Barta's bound for the Heisenberg model on a 12-site fragment of the body-centred cubic lattice

For 12 spins 1/2, H = Σ Sᵢ·Sⱼ over 18 bonds: 1–4, 2–3, 2–4, 2–5, 3–6, 3–7, 4–7, 5–6, 5–7, 6–8, 6–9, 6–10, 7–8, 7–10, 8–11, 9–11, 9–12, 10–11. Bound the lowest energy E with total Sᶻ = 0, and the step from E to the lowest energy with Sᶻ = 1.

Bounds are rounded outwards (lower ones down, upper ones up) unless marked “about”. Errors and the step's range come from the printed bounds.

Rotating the sublattice {1,2,6,7,11,12} by π about z (Marshall) makes every exchange element −1/2, so E ≥ min Hψ/ψ for any ψ > 0 on the 924 configurations with 6 spins down. By Lieb–Mattis the ground state has spin (6 − 6)/2 = 0, so E is its energy. If a counts antiparallel bonds, ψ = 1 has Hψ/ψ = 4.5 − a. As a is at most 18 and averages 18×2×6×6/(12×11) = 108/11, −13.5 ≤ E ≤ −5.318.

Take ψ = tᵃ with t = 1.26. Exchanging an antiparallel bond's spins adds −½t^(the change in a) to the diagonal energy. The worst configuration at each a:
a | configurations | down spins of the worst | Hψ/ψ
18 | 2 | {3,4,5,8,9,10} | −4.5 − ½(2t⁻² + 6t⁻⁴ + 10t⁻⁶) ≥ −7.570
16 | 4 | {1,3,5,8,9,10} | −3.5 − ½(t² + 3t⁻² + 7t⁻⁴ + 5t⁻⁶) ≥ −7.253
14 | 44 | {1,2,7,8,9,10} | −2.5 − ½(4 + 8t⁻² + 2t⁻⁴) ≥ −7.417
12 | 146 | {1,2,6,8,9,10} | −1.5 − ½(4t² + 2 + 6t⁻²) ≥ −7.565
10 | 430 | {1,2,3,6,8,9} | −0.5 − ½(2t⁴ + 2t² + 6) ≥ −7.609
8 | 260 | {1,2,3,5,6,9} | 0.5 − ½(4t⁴ + 2t² + 2) ≥ −7.129
6 | 36 | {1,4,7,8,10,11} | 1.5 − ½(6t⁴) ≥ −6.062
4 | 2 | {1…5,7} | 2.5 − ½(4t⁴) ≥ −2.541
So E ≥ −7.609. Raising t worsens the row a = 10, and lowering it a = 18. Numerically, those values of a hold 20% and 20% of the true state's weight.

For comparison, H is the sum of the stars of 1, 3 and 5 bonds around {1,2,6,7,11,12}, with the minima −(1 + 2)/4, −(3 + 2)/4 and −(5 + 2)/4, so E ≥ −2×0.75 − 2×1.25 − 2×1.75 = −7.5.

The eigenvector certifies −6.84227 ≤ E ≤ −6.84226. Barta's and Rayleigh's bounds, each optimized, with parameters counted after symmetry and errors relative to that upper end:
  tᵃ (1 parameter): −7.590 (11%) and −6.504 (4.9%)
  a factor per bond (6 parameters): −7.272 (6.3%) and −6.744 (1.4%)
  + pairs at distance 2 (15 parameters): −7.093 (3.7%) and −6.798 (0.65%)
  + all pairs (21 parameters): −7.024 (2.7%) and −6.821 (0.31%)
Rayleigh's best t is about 1.343, and at its unrounded value Barta's bound is about −8.8.

With 5 spins down, such functions give [−6.683, −6.364]. So by them alone the singlet–triplet gap lies between −6.683 + 6.821 = 0.138 and −6.364 + 7.024 = 0.66. That sector's eigenvector certifies [−6.39435, −6.39434], and the two eigenvectors narrow the difference to [0.44791, 0.44793].